Cutting p-quinone methide into fragments: lower bounds in the Hubbard model

The molecule is C₇H₆O, with the SMILES C=C1C=CC(=O)C=C1. Its eight heavy atoms, numbered in that order, have one π orbital each, and the eight bonds are 1–2–3–4–5–6, 7–8, 2–8 and 5–7. The Hamiltonian is H = −t Σ hᵢⱼ + Σ εᵢnᵢ + U Σ nᵢ↑nᵢ↓, where hᵢⱼ = Σσ (c†ᵢσ cⱼσ + h.c.) hops along a bond. Here t = 1 and U = 6, so energies are in units of t. The site energy εᵢ is −1 on oxygen 6, and 0 elsewhere.

We bound E₀, the lowest energy of this finite lattice model with eight π electrons, using interacting pieces of at most six atoms.

Bounds are rounded outwards (lower ones down, upper ones up, after a tiny safety margin that can shift even round values). Gaps and percentages come from the printed numbers.

From above, the best determinant found, which breaks spin symmetry with |n↑ − n↓| up to 0.95, gives −3.585 and a Lanczos vector of spin 0 over 4900 determinants gives E₀ ≤ −4.354, with a hopping energy of −6.15. For a lower bound, put xᵢ = nᵢ − 1 and qᵢ = xᵢ²/2. Since Σxᵢ = 0, the on-site terms equal 6Σqᵢ − x₆ − 1, and any multiple μΣxᵢ can be subtracted. If H is cut into pieces, E₀ is at least the sum of their lowest eigenvalues, each taken over all electron numbers N and spins S (Anderson's bound).

Start with the bonds. Each term is shared equally among those of the eight pieces that contain it. Here μ = −0.6, which leaves a constant of −1. Like pieces share a row.

piece | how many | N, S | energy ≥
−h₁₂ + 6q₁ + 2q₂ + 0.6x₁ + 0.2x₂ | 1 | 2, 0 | −0.8333
−h₂₃ + 2q₂ + 3q₃ + 0.2x₂ + 0.3x₃ | 4 | 2, 0 | −1.1092
−h₃₄ + 3(q₃ + q₄) + 0.3(x₃ + x₄) | 2 | 2, 0 | −1.0001
−h₅₆ + 2q₅ + 6q₆ + 0.2x₅ − 0.4x₆ | 1 | 2, 0 | −0.8395

So E₀ ≥ −1 − 0.8333 − 4×1.1092 − 2×1.0001 − 0.8395 = −9.1098. The pieces' ground states disagree: ⟨q₂⟩ is 0.074 in {1, 2} but 0.118 in {2, 8} (the symmetry-averaged trial state has 0.075). Moving a little of a term to the piece where it contributes the higher energy raises the sum.

The next table tunes the shares, then adds a free-electron piece that spans the whole graph (its minimum is −Σ|one-electron levels|), and then lets overlapping pieces trade terms Sᵢ·Sⱼ, xᵢxⱼ and longer hops that cancel in the sum. Each entry has its own tuned μ. A piece that lies inside a larger one is dropped. A linking piece is a bond that those rings miss, with its neighbours if that makes at most six.

pieces | how many | atoms in each | equal | tuned | free piece | trades | gap/hopping energy | seconds
bonds | 8 | 2 | −9.110 | −9.007 | −8.066 | −8.066 | 60% | 0.9
stars (an atom and its neighbours) | 6 | 3–4 | −5.710 | −4.873 | −4.873 | −4.859 | 8.2% | 1.9
connected triples | 10 | 3 | −6.251 | −5.544 | −5.544 | −5.475 | 18% | 1.8
hexagons with linking pieces | 3 | 4–6 | −5.426 | −4.679 | −4.679 | −4.608 | 4.1% | 6.3
connected sets of four | 12 | 4 | −5.884 | −4.760 | −4.760 | −4.652 | 4.8% | 6.3
bonds with all their neighbours | 6 | 4–5 | −5.455 | −4.608 | −4.608 | −4.556 | 3.3% | 4.1

For the bonds with all their neighbours, the three steps remove 77%, 0% and 5% of the equal shares' gap. The bonds with all their neighbours end above the hexagons with linking pieces, although the latter have up to six atoms.

Here is a whole certificate on the bonds with all their neighbours, with the shares from the column “tuned” rounded. Here μ = −0.08, which leaves a constant of −1. Copies are images under the symmetry (3↔8, 4↔7). A piece's slack is its mean in the symmetry-averaged trial state less its bound.

piece | copies | N, S | energy ≥ | slack
−0.5h₁₂ − 0.68h₂₃ − 0.27h₂₈ − 0.45h₃₄ + 3q₁ + 2.98q₂ + 4.97q₃ + 0.46q₄ − 0.06q₈ + 0.04x₁ + 0.03x₂ + 0.05x₃ + 0.02x₄ | 2 | 4, 0 | −0.856 | 0.059
−0.05(h₂₃ + h₄₅) − 0.11h₃₄ + 0.02(q₂ + q₅) + 0.64(q₃ + q₄) + 0.01(x₂ + x₅) + 0.02(x₃ + x₄) | 2 | 4, 0 | −0.100 | 0.014
−0.44h₃₄ − 0.68h₄₅ − 0.5h₅₆ − 0.27h₅₇ + 0.45q₃ + 4.96q₄ + 2.98q₅ + 3q₆ − 0.06q₇ + 0.01x₃ + 0.04x₄ + 0.03x₅ − 0.46x₆ | 2 | 6, 0 | −0.857 | 0.063

So E₀ ≥ −1 − 2×0.856 − 2×0.100 − 2×0.857 = −4.626. The slacks of all copies add up to 0.272, which is this certificate's gap, and 46% of that lies in the piece on {3, 4, 5, 6, 7} and its image. The best entry in the table of all the cuts gives −4.556 ≤ E₀ ≤ −4.354.